Grand potential of free fermions on a three-dimensional net with coordination 6 at T = 1

The infinite net has sites A and B in each cell (r₁,r₂,r₃). The bonds are A–A(1,0,0), A–B, A–B(0,−1,0), A–B(0,0,−1), A–B(−1,−1,−1), B–B(1,0,0) and their translates, where a bare letter means cell 0. Spinless fermions hop with the one-particle matrix h, whose elements are −1 on every bond, with site energies 1 on A and −1 on B measured from the chemical potential. With Boltzmann's constant 1, bound W = −T ln 2 − Ω, where Ω is the grand potential per site.

Bounds are rounded outwards (lower ones down, upper ones up), and the gaps between them come from the printed numbers.

Over h's eigenvalues ε, Ω = ⟨ε⟩/2 − T⟨ln 2cosh(ε/2T)⟩. So W is the mean of g(x) = ln cosh((1/2)√x) over the spectrum of x = h². As a sum of T ln(1 + x/ν²) over Matsubara frequencies ν, g has derivatives of alternating sign. The largest absolute row sum of h is 7, so x ≤ 49.

Summing the squares in a row of hᵏ gives the diagonal of h²ᵏ.
At A, h²: 7×1² = 7; h⁴: 7² + 10×2² + 14×1² = 103; h⁶: 2×18² + 4×14² + 11² + 26×3² + 20×2² + 18×1² = 1885; h⁸: 103² + 8×44² + 2×34² + 2×28² + 4×26² + 8×22² + 24×8² + 16×6² + 38×4² + 32×2² + 14×1² = 39415.
At B, h²: 7×1² = 7; h⁴: 7² + 10×2² + 14×1² = 103; h⁶: 2×18² + 4×14² + 11² + 8×4² + 26×3² + 12×2² + 18×1² = 1981; h⁸: 103² + 8×44² + 2×36² + 2×34² + 8×30² + 4×26² + 8×10² + 24×8² + 24×6² + 38×4² + 16×2² + 14×1² = 44791.

For k = 0, 1, …, the moments mₖ = ⟨xᵏ⟩ begin 1, 7, 103, 1933, 42103, 1020617, 26822749, 749987791. The means of (49 − x)xᵏ begin 42, 240, 3114, 52614, 1042430, 23187484.

A Gauss, Radau or Lobatto rule replaces the spectrum by a few weighted nodes with the same moments up to order K, fixing none, one or both ends of x's range as nodes. The others are the roots of a polynomial that is orthogonal under the weight which vanishes at those ends. The rule integrates a Hermite interpolant of g, whose remainder has one sign, so rules with a node at 0 give lower bounds and the others upper bounds.
K = 1: Lobatto gives (6/7) g(0) + (1/7) g(49), so W ≥ 0.401.
   Gauss gives g(7), so W ≤ 0.699.
K = 2: Radau gives (54/103) g(0) + (49/103) g(103/7), so W ≥ 0.592.
   Radau gives (98/101) g(40/7) + (3/101) g(49) ≈ 0.5722 + 0.0834, so W ≤ 0.656.
K = 3: Lobatto gives 0.47965 g(0) + 0.51345 g(519/40) + 0.0068971 g(49) ≈ 0 + 0.583 + 0.019, so W ≥ 0.602.
   Gauss, from the roots of 9x² − 202x + 487, gives 0.7491 g((101 − √5818)/9) + 0.2509 g((101 + √5818)/9) ≈ 0.2323 + 0.3858, so W ≤ 0.619.
K = 4: Radau, from the roots of 487x² − 15937x + 100020, gives 0.3861 g(0) + 0.4997 g(8.466) + 0.11416 g(24.259) ≈ 0 + 0.4071 + 0.2028, so W ≥ 0.6099.
   Radau, from the roots of 2033x² − 40623x + 81399, gives 0.6978 g(2.259) + 0.30004 g(17.723) + 0.002166 g(49) ≈ 0.1809 + 0.4280 + 0.0061, so W ≤ 0.6150.
K = 5: Lobatto, from the roots of 244197x² − 7195267x + 39824502, gives 0.3619 g(0) + 0.4838 g(7.387) + 0.1536 g(22.08) + 0.0007230 g(49) ≈ 0 + 0.3530 + 0.2558 + 0.0020, so W ≥ 0.6108.
   Gauss, from the roots of 19311x³ − 811059x² + 7986104x − 9691814, gives 0.5818 g(1.408) + 0.36387 g(12.844) + 0.05432 g(27.75) ≈ 0.0969 + 0.4098 + 0.1057, so W ≤ 0.6124.

Gaps are relative to the last row's midpoint, W ≈ 0.612, and some odd K are skipped.
K | W ≥ | W ≤ | gap/W
6 | 0.61156 | 0.61209 | 0.087%
7 | 0.61165 | 0.61183 | 0.029%
8 | 0.611741 | 0.611798 | 0.0093%
10 | 0.6117607 | 0.6117672 | 0.0011%
12 | 0.61176296 | 0.61176373 | 0.00013%
13 | 0.61176309 | 0.61176336 | 4.4×10⁻⁵%
These rules and 14 exact moments took 0.2 s. The high-temperature series begins 7/8 − 103/192 + 1933/2880 − 715751/645120 ≈ −0.09976, with growing terms from the second on. At K = 8, knowing only x ≤ 98 gives W ≤ 0.611811, and having no ceiling W ≤ 0.611825, which multiply the gap by 1.2 and 1.5.

The derivatives of ½√x tanh(√x/2T) and of √x alternate too. At K = 13, the first gives the energy −0.9383180 ≤ ⟨H − μN⟩ ≤ −0.9383144 per site, hence for the entropy s = (⟨H − μN⟩ − Ω)/T, 0.3665922 ≤ s ≤ 0.3665962. The second gives −1.110 ≤ Ω ≤ −1.081 at T = 0.